Two-sided bounds on the ionization energies of BeF₂

BeF₂ is linear, in the order F–Be–F along z. It has F–Be = 1.39 Å. Ĥ is the Coulomb Hamiltonian of 12 electrons (10 more are frozen) in 10 orbitals: 3σu² 4σg² 1πu⁴ 1πg⁴ of Hartree–Fock (RHF) in cc-pVDZ, and the 4 virtual combinations closest to the ANO-RCC-MB space. Its rounded integrals define a finite-basis problem, not the continuum one. Energies are in eV, with totals counted from E(RHF) = −213.679 Eh. The Fock levels are 3σu −18.95 (97% on F), 4σg −18.70 (95% on F), 1πu −17.76 (91% on F), 1πg −17.14 (100% on F), 5σg 5.37 (87% on Be), 2πu 5.52 (91% on Be) and 4σu 16.00 (79% on Be). Percentages are uncertified weights of orbitals on sets of like atoms and, below, of vectors in excitations i → a of the RHF determinant (only the largest are listed).

ψ is the lowest of 1844 ¹Ag states (in D₂h). Bound the vertical ionization energies I₁ ≤ I₂ ≤ …, counted within each symmetry, to ²B₃g, ²B₃u and ²Ag states of BeF₂⁺ in the same orbitals, with trial spaces of up to n + 1 holes and n particles (1h, 2h1p, …) and sharp floors under higher levels. Bounds are rounded outwards. Widths are taken from the printed bounds; other table entries, intermediate steps and diagnostics use unrounded values.

As exceptions, the intervals for I + ε and comparisons between bounds come from the printed numbers. In the tables, the Ritz value θ₁ is an upper bound, and so is rounded up.

A converged Temple bound fixes ψ's energy at −0.6817. Counted from there, Ritz values θ_j are upper bounds on I_j. Let W be the Gram matrix of their residuals, with W₁₁ = σ₁². Let β_m be level m + 1, rounded down after an untimed diagonalization and proved by a Cholesky factorization, so that I_(m+1) ≥ β_m. If θ_m < β_m, the eigenvalues of the m×m matrix θ_j δ_jk − W_jk/√((β_m − θ_j)(β_m − θ_k)) are lower bounds on I₁ to I_m (Lehmann; Temple for m = 1).

²B₃g has 3460 states, beginning with 93% 1πg hole, 89% 1πu 1πg → 2πu, 93% 1πu 1πg → 2πu and 92% 1πu 1πg → 2πu, and β₁ = 26.64, β₂ = 26.96 and β₃ = 27.09. The bare 1πg hole has θ = 17.140 + 0.682, and 66% of its variance is from 2h1p terms; its largest part is 50% 1πu 1πg → 2πu. At 4h3p, θ₁ = 15.849, θ₂ = 26.654, W₁₁ = 0.1853, W₂₂ = 0.8087 and |W₁₂| = 0.009778. Temple gives I₁ ≥ 15.849 − 0.1853/(26.64 − 15.849) ≈ 15.83. For m = 2 the diagonal is 15.849 − 0.1853/11.111 = 15.83 and 26.654 − 0.8087/0.306 = 24.01, and the coupling 0.009778/√(11.111×0.306) = 0.00530, so I₁ ≥ 15.83 and I₂ ≥ 24.00.
space | size | ms | θ₁ | σ₁ | I₁ ≥ (m = 1) | I₁ ≥ (m = 2) | I₁ ≥ (m = 3) | I₂ without β₁
1h | 1 | 11 | 17.83 | 8.25 | 10.11 | – | – | –
2h1p | 19 | 32 | 16.38 | 4.60 | 14.30 | – | – | ≤ 28.43
3h2p | 175 | 34 | 15.91 | 2.02 | 15.52 | 6.61 | −204 | [15.53, 26.73]
4h3p | 757 | 88 | 15.850 | 0.430 | 15.832 | 15.832 | 15.832 | [24.00, 26.66]
5h4p | 1847 | 1000 | 15.8479 | 0.176 | 15.8449 | 15.8450 | 15.8450 | [26.552, 26.646]
6h5p | 2865 | 4600 | 15.8476 | 0.0375 | 15.8474 | 15.8474 | 15.8474 | [26.6433, 26.6450]
At 3h2p, m = 3 is 560 times looser than Temple.

²B₃u has 3480 states, beginning with 93% 1πu hole, 45% 1πg² → 2πu, 47% 1πg² → 2πu and 47% 1πg² → 2πu, and β₁ = 26.52, β₂ = 26.76 and β₃ = 27.01. The bare 1πu hole has θ = 17.758 + 0.682, and 64% of its variance is from 2h1p terms; its largest part is 32% 1πg² → 2πu. At 2h1p, Temple gives I₁ ≥ 17.037 − 4.477²/(26.52 − 17.037) ≈ 14.92.
space | size | ms | θ₁ | σ₁ | I₁ ≥ (m = 1) | I₁ ≥ (m = 2) | I₁ ≥ (m = 3)
1h | 1 | 13 | 18.44 | 8.05 | 10.42 | – | –
2h1p | 19 | 39 | 17.04 | 4.48 | 14.92 | – | –
3h2p | 175 | 40 | 16.58 | 1.77 | 16.26 | −10.27 | −8.51
4h3p | 763 | 110 | 16.540 | 0.412 | 16.522 | 16.523 | 16.523
5h4p | 1853 | 1300 | 16.5385 | 0.150 | 16.5362 | 16.5362 | 16.5363
6h5p | 2879 | 5000 | 16.5384 | 0.0266 | 16.5382 | 16.5382 | 16.5382
At 3h2p, m = 2 is 84 times looser than Temple.

²Ag has 3488 states, beginning with 93% 4σg hole, 47% 1πg² → 5σg, 47% 1πg² → 5σg and 44% 4σg 1πu → 2πu, and β₁ = 26.11, β₂ = 26.13 and β₃ = 27.97. The bare 4σg hole has θ = 18.703 + 0.682, and 65% of its variance is from 2h1p terms; its largest part is 36% 3σu 1πg → 2πu. At 2h1p, Temple gives I₁ ≥ 17.952 − 4.466²/(26.11 − 17.952) ≈ 15.50.
space | size | ms | θ₁ | σ₁ | I₁ ≥ (m = 1) | I₁ ≥ (m = 2) | I₁ ≥ (m = 3)
1h | 1 | 13 | 19.39 | 8.21 | 9.36 | – | –
2h1p | 21 | 42 | 17.96 | 4.47 | 15.50 | – | –
3h2p | 177 | 36 | 17.51 | 1.82 | 17.12 | – | 17.19
4h3p | 767 | 83 | 17.464 | 0.401 | 17.444 | −68.851 | 17.448
5h4p | 1857 | 870 | 17.4621 | 0.148 | 17.4595 | 17.4595 | 17.4599
6h5p | 2885 | 4600 | 17.4620 | 0.0269 | 17.4618 | 17.4618 | 17.4618
At 4h3p, m = 2 is 4300 times looser than Temple.

The best bounds, including those from β, compare with Koopmans' theorem (ε is the Fock level, as rounded) as follows, for the distinct tabulated levels enclosed to within 2 eV:
state | largest part | I | width/I | Koopmans' −ε | I + ε
1 ²B₃g | 93% 1πg hole | [15.8474, 15.8476] | 0.0013% | 17.14 | [−1.2926, −1.2924]
1 ²B₃u | 93% 1πu hole | [16.5382, 16.5384] | 0.0012% | 17.76 | [−1.2218, −1.2216]
1 ²Ag | 93% 4σg hole | [17.4618, 17.4620] | 0.0011% | 18.70 | [−1.2382, −1.2380]
2 ²B₃g | 89% 1πu 1πg → 2πu | [26.6433, 26.6450] | 0.0064% | – | –